Bounds on the magnetization curve of the spin-1 Heisenberg antiferromagnet on a 2/9-depleted simple cubic lattice, J = (1, 3/4, 3/4)

Spins 1 sit on an infinite simple cubic lattice with 2/9 of its sites removed. Its 3D cell has seven sites (A, B1 to B6), and B2(0,−1,0) is B2 shifted by (0,−1,0) cells. Each cell's 15 bonds form three symmetry classes:
class 1, J₁ = 1: A–B1, A–B2(0,−1,0), A–B3, A–B4(1,0,0), A–B5, A–B6(0,0,1) (making six-arm stars)
class 2, J₂ = 3/4: B1–B4, B1–B6(0,1,1), B2–B3, B2–B5(1,1,0), B3–B4(1,0,−1), B5–B6 (making hexagons)
class 3, J₃ = 3/4: B1–B2, B3–B6, B4–B5 (making dimers)
H = Σ J Sᵢ·Sⱼ − h Σ Sᶻᵢ counts each bond once, with ħ = 1. Bound the ground-state energy per site e at every h ≥ 0, and the field h* at which all spins become polarized.

Decimal bounds and ranges are rounded outwards (lower ends down, upper ends up). Gaps and the trial energy's size come from the rounded bounds.

Let c₁, c₂, c₃ be the mean of ⟨S·S⟩ over each class, and m that of ⟨Sᶻ⟩, which by site letter is m = (1/7)m(A) + (6/7)m(B). Then e = (6/7)c₁ + (9/14)c₂ + (9/28)c₃ − hm. A piece with total spin T has Tᶻ ≤ T, so any rising line under its levels, plotted against T, is an operator inequality in Tᶻ. Averaged over the piece's symmetry copies, it holds for these means in any state. S₁, S₂, … are a piece's spins as listed, and a sum of spins shares its letter with its quantum number.

The bond A–B1 has levels −2, −1, 1 at T = 0, 1, 2, so c₁ ≥ max[−2, m(A) + m(B) − 2, 2m(A) + 2m(B) − 3].
The bond B1–B4 likewise gives c₂ ≥ max[−2, 2m(B) − 2, 4m(B) − 3].
The bond B1–B2 likewise gives c₃ ≥ max[−2, 2m(B) − 2, 4m(B) − 3].
(a) On the six-arm star {A, B1, B3, B5, B2(0,−1,0), B4(1,0,0), B6(0,0,1)}, K = S₂+…+S₇ and T = S₁+K give S₁·K = (1/2)T(T+1) − (1/2)K(K+1) − 1. Its lowest level for each T is −2, −3, −4, −5, −6, −7, −1, 6 at T = 0, 1, 2, 3, 4, 5, 6, 7, and Tᶻ averages to m(A) + 6m(B). So
  6c₁ ≥ max[−7, 6m(A) + 36m(B) − 37, 7m(A) + 42m(B) − 43].
(b) On the square {A, B2, B1, B3} (opposite corners first), K = S₁+S₂, L = S₃+S₄ and T = K+L give K·L = (1/2)T(T+1) − (1/2)L(L+1) − (1/2)K(K+1). Its lowest level for each T is −6, −5, −3, 0, 4 at T = 0, 1, 2, 3, 4, and Tᶻ averages to m(A) + 3m(B). So
  2c₁ + c₂ + c₃ ≥ max[−6, m(A) + 3m(B) − 6, 2m(A) + 6m(B) − 7, 3m(A) + 9m(B) − 9, 4m(A) + 12m(B) − 12].
(c) On the four-arm star {B1, A, B2, B4, B6(0,1,1)}, K = S₂+S₃+S₄+S₅ and T = S₁+K give S₁·K = (1/2)T(T+1) − (1/2)K(K+1) − 1. Its lowest level for each T is −2, −3, −4, −5, −1, 4 at T = 0, 1, 2, 3, 4, 5, and Tᶻ averages to m(A) + 4m(B). So
  c₁ + 2c₂ + c₃ ≥ max[−5, 4m(A) + 16m(B) − 17, 5m(A) + 20m(B) − 21].

Minimizing e under these, with c₁ ≤ 1, c₂ ≤ 1, c₃ ≤ 1, |m(A)| ≤ 1 and |m(B)| ≤ 1, gives a broken line:
h | optimal c₁, c₂, c₃ | optimal m(A), m(B) | e ≥
0 to 27/10 | −7/6, −23/18, −23/18 | −1/36, 13/36 | −125/56 − (11/36)h
27/10 to 27/7 | −7/6, −1, −1 | −1/6, 1/2 | −55/28 − (17/42)h
27/7 to 81/17 | −7/6, −1/3, −1/3 | 0, 2/3 | −37/28 − (4/7)h
81/17 to 129/17 | −7/6, 19/51, 19/51 | −1/17, 43/51 | −305/476 − (5/7)h
129/17 to 87/10 | −11/21, 11/21, 11/21 | 5/14, 37/42 | 11/196 − (79/98)h
87/10 to 37/4 | −1/6, 2/3, 2/3 | 1/2, 11/12 | 1/2 − (6/7)h
above 37/4 | 1, 1, 1 | 1, 1 | 51/28 − h
As e is concave in h, and its slope is at least −1, only the corners need proof, each by a positive combination of the inequalities. For example:
  h = 0: e = (15/28)c₁ + (9/28)(c₁ + 2c₂ + c₃) ≥ −5/8 − 45/28 = −125/56
  h = 81/17: e = (99/238)(c₂ − 4m(B)) + (45/476)(c₃ − 4m(B)) + (48/119)c₁ + (27/119)(2c₁ + c₂ + c₃ − 3m(A) − 9m(B)) ≥ −297/238 − 135/476 − 8/17 − 243/119 = −275/68
  h = 37/4: e = (27/70)(c₁ − 2m(A) − 2m(B)) + (9/14)(c₂ − 4m(B)) + (9/28)(c₃ − 4m(B)) + (11/140)(6c₁ − 7m(A) − 42m(B)) ≥ −81/70 − 27/14 − 27/28 − 473/140 = −52/7

Trial states give upper bounds. In the cone state the spins have azimuth 0° at A, 180° at B1, 0° at B2, 180° at B3, 0° at B4, 180° at B5, 0° at B6, advancing by 180°, 180° and 180° per cell along the axes, and one polar angle θ. So e ≤ −(51/28) sin²θ + (51/28) cos²θ − h cos θ, which is least at cos θ = (7/51)h, up to 1.
State 1 has all spins up: c₁ = 1, c₂ = 1, c₃ = 1 and m = 1, so e ≤ 51/28 − h.

The pieces are added one at a time below. Gaps are relative to 1.821, the size of the trial energy at h = 0. The last column is what the inequalities allow once e is at most the trial energy, before that is rounded.
h | e ≥ from bonds | with (a) | with (b) | with (c) | e ≤ | gap | m over its saturated value
0 | −3.643 | −2.929 | −2.822 | −2.233 | −1.821 (cone) | 23% | ≤ 0.45
2 | −3.643 | −3.167 | −2.858 | −2.844 | −2.095 (cone) | 41% | ≤ 0.71
4 | −4.108 | −3.870 | −3.608 | −3.608 | −2.919 (cone) | 38% | 0.17 to 0.86
6 | −5.036 | −4.965 | −4.927 | −4.927 | −4.292 (cone) | 35% | 0.37 to 0.97
8 | −6.750 | −6.441 | −6.393 | −6.393 | −6.178 (state 1) | 12% | 0.65 to 1.00

Above h = 37/4 the lower bound equals the polarized state's energy, so h* ≤ 37/4. The cone is lower than that state up to h = 51/7. Small tilts εu, with u = 3, −1, 1, −1, 1, −1, 1 on A, B1, B2, B3, B4, B5, B6 and reversed with each step along the first, second or third axis, do better. As Σ(uᵢ − uⱼ)² is 96, 24 and 12 by class, they change a cell's energy by ε²/2 times hΣSᵢuᵢ² − ΣJSᵢSⱼ(uᵢ − uⱼ)² = 15h − 123, which is negative for h < 41/5. So 8.200 ≤ h* ≤ 9.250.